The one-dimensional exponential model of [He–H–H–H]⁺

Four electrons on a continuous line repel by w(r) = exp(−r/2), in atomic units. Fixed nuclei of charges 2, 1, 1 and 1 at x = −3.25, −1.25, 1.75 and 3.25 attract each with v(x) = −2 exp(−|x + 3.25|/2) − exp(−|x + 1.25|/2) − exp(−|x − 1.75|/2) − exp(−|x − 3.25|/2). E is the lowest singlet. Nuclear repulsion is not included.

Bounds, including those on v, orbital energies and Onsager's cost, are rounded outwards (lower ones down, upper ones up). Gaps and the percentage recovered come from the printed numbers.

Cutting the line at ±12 with Neumann conditions can only lower E, and v ≥ −0.032 outside. With one, two, three or four electrons out there, their repulsion dropped and the rest bounded as below, the energy is at least −4.513 − 0.032 = −4.545, −3.344 − 2 × 0.032 = −3.408, −1.921 − 3 × 0.032 = −2.017 or −4 × 0.032 = −0.128. So a lower bound for |x| < 12 holds on the whole line, up to −4.545.

At the nuclei, v(−3.25) = −2 − exp(−1) − exp(−2.5) − exp(−3.25) = −2.489, v(−1.25) = −2 exp(−1) − 1 − exp(−1.5) − exp(−2.25) = −2.064, v(1.75) = −2 exp(−2.5) − exp(−1.5) − 1 − exp(−0.75) = −1.860 and v(3.25) = −2 exp(−3.25) − exp(−2.25) − exp(−0.75) − 1 = −1.655. Inside the cuts, orbitals 1 to 6 have energies of at least −1.921, −1.549, −1.352, −0.970, −0.681, −0.413. Dropping w gives E ≥ −2 × 1.921 − 2 × 1.549 = −6.940.

Onsager: w is positive definite, so the four electrons with countercharges 1.2, 0.8, 0.8 and 0.6 at −3.25, −1.25, 1.75 and 3.25 have energy ≥ 0, self-terms included. In place of their repulsion, v becomes −0.8 exp(−|x + 3.25|/2) − 0.2 exp(−|x + 1.25|/2) − 0.2 exp(−|x − 1.75|/2) − 0.4 exp(−|x − 3.25|/2), at a cost of ½(4 + 1.2² + 0.8² + 0.8² + 0.6²)w(0) + 0.48w(1.5) + 0.96w(2) + 0.64w(3) + 0.48w(4.5) + 0.96w(5) + 0.72w(6.5) ≤ 4.421. The new levels inside the cuts give E ≥ −2 × 0.578 − 2 × 0.387 − 4.421 = −6.351, recovering 34% of w's effect (about 1.71).

A preliminary trial state gives E ≤ −5.22. Bazley's inequality w ≥ P[P(w + c)⁻¹P]⁻¹P − c holds for any projection P and shift c > 0. If P keeps the orbital products with energy under the cutoff −5.22 + 6c, all others stay at or above −5.22, and a finite matrix gives the bound. Projected singly, the pairs in the orbitals (1,1,2,2), even or odd under exchange, would trade means for harmonic means:
pair | number | ⟨w⟩ | 1/⟨1/(w + 0.02)⟩ − 0.02
(1,1) even | 1 | 0.615 | 0.507
(1,2) odd | 3 | 0.258 − 0.053 ≈ 0.205 | 0.128
(1,2) even | 1 | 0.258 + 0.053 ≈ 0.311 | 0.150
(2,2) even | 1 | 0.452 | 0.230
First order is about −6.940 + 0.615 + 3 × 0.205 + 0.311 + 0.452 ≈ −4.947. The cutoff −5.1 keeps 45 singlets and gives −5.261. The best trial state's main configurations in the first eight orbitals have these uncertified weights.
orbitals | energy | in that matrix's lowest state | in the best trial state
(1,1,2,2) | −2 × 1.921 − 2 × 1.549 = −6.940 | 0.6240 | 0.6220
(1,1,2,3) | −2 × 1.921 − 1.549 − 1.352 = −6.743 | 0.2259 | 0.2170
(1,1,2,4) | −2 × 1.921 − 1.549 − 0.970 = −6.361 | 0.0692 | 0.0689
(1,2,2,3) | −1.921 − 2 × 1.549 − 1.352 = −6.371 | 0.0361 | 0.0304
(1,1,2,5) | −2 × 1.921 − 1.549 − 0.681 = −6.072 | 0.0093 | 0.0096
(1,1,2,6) | −2 × 1.921 − 1.549 − 0.413 = −5.804 | 0.0059 | 0.0082
(1,2,2,5) | −1.921 − 2 × 1.549 − 0.681 = −5.700 | 0.0054 | 0.0073
all others | – | 0.0242 | 0.0366

Rayleigh–Ritz with walls at ±12 gives upper bounds, and gaps are relative to w's effect, 1.71.
c | cutoff | Neumann states | lower | upper | gap | time
0.02 | −5.1 | 45 | −5.261 | −5.221 | 2.3% | 40 ms
0.15 | −4.32 | 136 | −5.241 | −5.225 | 0.94% | 70 ms
0.3 | −3.42 | 400 | −5.2344 | −5.2277 | 0.39% | 0.15 s
0.5 | −2.22 | 1232 | −5.2317 | −5.2284 | 0.19% | 0.85 s
At the fixed cutoff −3.42, c = 0.015 gives −5.2395, c = 0.15 gives −5.2361, c = 0.3 gives −5.2344 and c = 0.33 gives only the omitted states' −3.42 − 6 × 0.33 = −5.4. Altogether −5.2317 ≤ E ≤ −5.2284.

Moving the four nuclei gives:
spacings | nuclear repulsion | that plus E
1, 2, 0.5 | 3.4401 | [−3.1845, −3.1797]
1.5, 2.5, 1 | 2.4464 | [−3.4091, −3.4013]
2, 3, 1.5 | 1.77837 | [−3.4534, −3.4500]
2.5, 3.5, 2 | 1.3148 | [−3.4322, −3.4263]
3.5, 4.5, 3 | 0.7444 | [−3.3327, −3.3233]
So along this path the total has a local minimum between (1.5, 2.5, 1) and (2.5, 3.5, 2).